Bounding H² instead of H: six Pauli strings on two qubits

Each site has a spin ½ with Pauli matrices X, Y, Z, and a string is a product of these. Enclose the lowest eigenvalue E₀ of
  (a) H = Y₁ − Z₂ + X₁Z₂ + Z₁Z₂ − Y₁Z₂ − X₁Y₂
  (b) H = 3Y₁ − 3Z₂ − 2X₁Z₂ − 3Z₁Z₂ + 2Y₁Z₂ + 2X₁Y₂
  (c) H = 2Y₁ + Z₂ − 2X₁Z₂ − 2Z₁Z₂ − 2Y₁Z₂ + X₁Y₂

Bounds are rounded outwards (lower ones down, upper ones up). Percentages come from the rounded numbers as printed.

(a) A sum Σ aP of mutually anticommuting strings squares to Σ a², so it is at least −√(Σ a²). Splitting the terms into such groups,
  −Z₂ − X₁Y₂ ≥ −√(1 + 1) = −√2
  X₁Z₂ + Z₁Z₂ − Y₁Z₂ ≥ −√(1 + 1 + 1) = −√3
  Y₁ ≥ −1
and E₀ ≥ −1 − √2 − √3 ≥ −4.1463.

In H², only commuting pairs leave cross terms:
  2(Y₁)(−Z₂) = −2Y₁Z₂
  2(Y₁)(−Y₁Z₂) = −2Z₂
  2(−Z₂)(X₁Z₂) = −2X₁
  2(−Z₂)(Z₁Z₂) = −2Z₁
  2(−Z₂)(−Y₁Z₂) = 2Y₁
  2(Z₁Z₂)(−X₁Y₂) = −2Y₁X₂
  2(−Y₁Z₂)(−X₁Y₂) = −2Z₁X₂
So H² = 6 − 2Y₁Z₂ − 2Z₂ − 2X₁ − 2Z₁ + 2Y₁ − 2Y₁X₂ − 2Z₁X₂. Shifting H cancels Y₁Z₂, Z₂ and Y₁: (H − 1)² = 7 − 2Z₁Z₂ − 2X₁Z₂ − 2X₁ − 2Z₁ − 2Y₁X₂ − 2Z₁X₂ + 2X₁Y₂.

Grouping again,
  −2X₁ − 2Z₁X₂ − 2Y₁X₂ ≤ √(4 + 4 + 4) = 2√3
  −2Z₁ − 2X₁Z₂ + 2X₁Y₂ ≤ √(4 + 4 + 4) = 2√3
  −2Z₁Z₂ ≤ 2
Thus (H − 1)² ≤ 9 + 4√3 and E₀ ≥ −2.9911.

For an upper bound, take the state (unnormalized, with Z = 1 on ↑):
  (2 + i)|↑↑⟩ + (−1 − 4i)|↑↓⟩ − 7|↓↑⟩ − 2|↓↓⟩ on sites 1 and 2, with ⟨Y₁⟩ = −2/75, ⟨Z₂⟩ = 11/25, ⟨X₁Y₂⟩ = 4/5, ⟨X₁Z₂⟩ = −32/75, ⟨Y₁Z₂⟩ = 2/5, ⟨Z₁Z₂⟩ = −19/25
This gives ⟨H⟩ = −2/75 − 11/25 − 32/75 − 19/25 − 2/5 − 4/5 = −214/75 ≤ −2.8533.

Hence −2.9911 ≤ E₀ ≤ −2.8533, a gap of 4.8% of the trial energy's depth below the spectrum's mean (at 0). Numerically (uncertified) E₀ ≈ −2.8711, so the lower bound has 87% of the slack.

(b) Grouping the terms,
  3Y₁ − 2X₁Z₂ − 3Z₁Z₂ ≥ −√(9 + 4 + 9) = −√22
  −3Z₂ + 2X₁Y₂ ≥ −√(9 + 4) = −√13
  2Y₁Z₂ ≥ −2
and E₀ ≥ −2 − √13 − √22 ≥ −10.2960.

The cross terms are
  2(3Y₁)(−3Z₂) = −18Y₁Z₂
  2(3Y₁)(2Y₁Z₂) = 12Z₂
  2(−3Z₂)(−2X₁Z₂) = 12X₁
  2(−3Z₂)(−3Z₁Z₂) = 18Z₁
  2(−3Z₂)(2Y₁Z₂) = −12Y₁
  2(−3Z₁Z₂)(2X₁Y₂) = −12Y₁X₂
  2(2Y₁Z₂)(2X₁Y₂) = −8Z₁X₂
So H² = 39 − 18Y₁Z₂ + 12Z₂ + 12X₁ + 18Z₁ − 12Y₁ − 12Y₁X₂ − 8Z₁X₂.

Grouping again,
  12X₁ + 18Z₁ − 12Y₁X₂ − 18Y₁Z₂ ≤ √(144 + 324 + 144 + 324) = 6√26
  −8Z₁X₂ + 12Z₂ ≤ √(64 + 144) = 4√13
  −12Y₁ ≤ 12
Thus H² ≤ 51 + 4√13 + 6√26 and E₀ ≥ −9.7988.

For an upper bound, take the state:
  4|↑↑⟩ + (1 − 2i)|↓↑⟩ − i|↓↓⟩ on sites 1 and 2, with ⟨Y₁⟩ = ⟨Y₁Z₂⟩ = −8/11, ⟨Z₂⟩ = 10/11, ⟨X₁Y₂⟩ = −4/11, ⟨X₁Z₂⟩ = 4/11, ⟨Z₁Z₂⟩ = 6/11
This gives ⟨H⟩ = 3·(−8/11) − 3·(10/11) − 2·(4/11) − 3·(6/11) + 2·(−8/11) + 2·(−4/11) = −104/11 ≤ −9.4545.

Hence −9.7988 ≤ E₀ ≤ −9.4545, a gap of 3.6% of the trial energy's depth below the spectrum's mean (at 0). Numerically E₀ ≈ −9.5163, so the lower bound has 82% of the slack.

(c) Grouping the terms,
  2Y₁ + X₁Y₂ ≥ −√(4 + 1) = −√5
  −2X₁Z₂ − 2Z₁Z₂ − 2Y₁Z₂ ≥ −√(4 + 4 + 4) = −2√3
  Z₂ ≥ −1
and E₀ ≥ −1 − 2√3 − √5 ≥ −6.7002.

The cross terms are
  2(2Y₁)(Z₂) = 4Y₁Z₂
  2(2Y₁)(−2Y₁Z₂) = −8Z₂
  2(Z₂)(−2X₁Z₂) = −4X₁
  2(Z₂)(−2Z₁Z₂) = −4Z₁
  2(Z₂)(−2Y₁Z₂) = −4Y₁
  2(−2Z₁Z₂)(X₁Y₂) = −4Y₁X₂
  2(−2Y₁Z₂)(X₁Y₂) = 4Z₁X₂
So H² = 18 + 4Y₁Z₂ − 8Z₂ − 4X₁ − 4Z₁ − 4Y₁ − 4Y₁X₂ + 4Z₁X₂.

Grouping again,
  −4X₁ − 4Z₁ − 4Y₁ ≤ √(16 + 16 + 16) = 4√3
  4Z₁X₂ − 4Y₁X₂ − 8Z₂ ≤ √(16 + 16 + 64) = 4√6
  4Y₁Z₂ ≤ 4
Thus H² ≤ 22 + 4√3 + 4√6 and E₀ ≥ −6.2231.

For an upper bound, take the state:
  i|↑↑⟩ + (−2 + 4i)|↑↓⟩ + 7|↓↓⟩ on sites 1 and 2, with ⟨Y₁⟩ = −4/5, ⟨Z₂⟩ = −34/35, ⟨X₁Y₂⟩ = −1/5, ⟨X₁Z₂⟩ = 2/5, ⟨Y₁Z₂⟩ = 4/5, ⟨Z₁Z₂⟩ = 3/7
This gives ⟨H⟩ = 2·(−4/5) − 34/35 − 2·(2/5) − 2·(3/7) − 2·(4/5) − 1/5 = −211/35 ≤ −6.0285.

Hence −6.2231 ≤ E₀ ≤ −6.0285, a gap of 3.2% of the trial energy's depth below the spectrum's mean (at 0). Numerically E₀ ≈ −6.0679, so the lower bound has 80% of the slack.